An exciton in one subband of a thick well in a magnetic field

The attraction v is the mean of 1/√(r² + z²) over a Gaussian separation z with standard deviation w = 2. In excitonic units the relative motion in the continuum plane has H = −½∇² + V, with V = −v + 0.0078125r² for equal masses and zero pseudomomentum in a field B = 0.25. Enclose E, the lowest level with angular momentum m = 0.

Bounds are rounded outwards (lower ones down, upper ones up), and coefficients so as to lower each tangent and raise the parabola. Gaps and percentages come from the printed numbers.

Near 0, v ≈ 0.3989 ln(4.239/r), and far out v ≈ 1/r − 2/r³. Since V ≥ −1/r, the Coulomb level with no nodes, n = 1/2, gives E ≥ −1²/(2·0.5²) = −2. V is convex in 1/r, so it lies above its tangent at r = 0.82, −0.311 − 0.3016/r. Hence E ≥ −0.311 − 0.3016²/(2·0.5²) ≥ −0.493. V is concave in r², so it lies below the parabola −0.592 + 0.05971r² that touches at r = 1.7. Its frequency is ω = √0.11942, so E ≤ −0.592 + ω ≤ −0.246.

The positive function ψ = (r + 1.2)^(1.08) exp(−1.02r) has
  Hψ/ψ = V − 0.5202 + 0.06/r + 1.5516/(r + 1.2) − 0.0432/(r + 1.2)².
Interval arithmetic shows that this exceeds −0.376 everywhere, so by Barta's theorem E does too.
Some values, each from the unrounded v:
r | r·v | V | tangent | parabola | Hψ/ψ
0.04 | 0.0744 | −1.86 | −7.85 | −0.592 | 0.342
0.1 | 0.150 | −1.50 | −3.33 | −0.591 | −0.248
0.4 | 0.380 | −0.950 | −1.07 | −0.582 | −0.367
0.7 | 0.519 | −0.737 | −0.742 | −0.563 | −0.367
1 | 0.614 | −0.606 | −0.613 | −0.532 | −0.370
2 | 0.790 | −0.364 | −0.462 | −0.353 | −0.373
4 | 0.913 | −0.103 | −0.386 | 0.363 | −0.312
7 | 0.965 | 0.245 | −0.354 | 2.33 | −0.0781

Temple's E ≥ ⟨H⟩ − variance/(ρ − ⟨H⟩) needs a floor ρ under all but one level of m = 0. The tangent at r = 2.5, with n = 3/2, gives 0.0679 − 0.8845²/(2·1.5²) ≥ −0.106. That is used as ρ. The trial φ = (1 + r)exp(−r) has Hφ = (1 − 0.5r)exp(−r) + Vφ, so ⟨H⟩ ≈ 0.1667 − 0.5550 + 0.0260 = −0.3623, the first term being kinetic, with variance 0.001817. Subtracting 0.001817/0.2563 gives E ≥ −0.3694.

Lehmann's and Ritz's bounds from (1 + αr)exp(−αr), with a geometric sequence of α chosen afresh in each row. The moments (uncertified) are Ritz's, and the variance is that of the mixture with the highest Temple bound. Gaps are relative to the last ⟨v⟩.
functions | first α | ratio | ⟨r⟩ | ⟨v⟩ | variance | lower | upper | gap/⟨v⟩ | seconds, given the α
1 | 1 | – | 1.56 | 0.555 | 0.0018 | −0.3694 | −0.3622 | 0.013 | 0.02
2 | 1 | 3 | 1.54 | 0.561 | 6.6e-4 | −0.3652 | −0.3625 | 0.0047 | 0.02
3 | 1.2 | 1.3 | 1.48 | 0.569 | 2.8e-4 | −0.3644 | −0.3633 | 0.0019 | 0.02
5 | 0.5 | 2 | 1.49 | 0.568 | 1.3e-4 | −0.36370 | −0.36324 | 8.1e-4 | 0.02
8 | 0.7 | 1.5 | 1.48 | 0.569 | 1.8e-5 | −0.363394 | −0.363327 | 1.2e-4 | 0.1
12 | 1 | 1.3 | 1.48 | 0.569 | 2.8e-6 | −0.363344 | −0.363333 | 1.9e-5 | 0.06
17 | 0.7 | 1.3 | 1.48 | 0.569 | 3.7e-7 | −0.3633349 | −0.3633334 | 2.6e-6 | 0.08

So −0.3633349 ≤ E ≤ −0.3633334. Half of the variance comes from r < 0.095 with one function, and from r < 0.0015 with 17. Relative to ⟨v⟩, the earlier lower bounds fall short of the best upper one by 288% (Coulomb), 23% (tangent) and 2.2% (Barta).

Some low levels:
m, level | tangent | parabola | lower | upper
0, 1 | −0.493 | −0.246 | −0.36334 | −0.36333
1, 1 | −0.106 | 0.0002 | −0.04527 | −0.04525
0, 2 | −0.106 | 0.1736 | 0.07880 | 0.07883
2, 1 | 0.09 | 0.1736 | 0.14857 | 0.14858
1, 2 | 0.09 | 0.3263 | 0.26257 | 0.26259
0, 3 | 0.09 | 0.4695 | 0.38029 | 0.38050
So 2p lies at least 0.124 below 2s.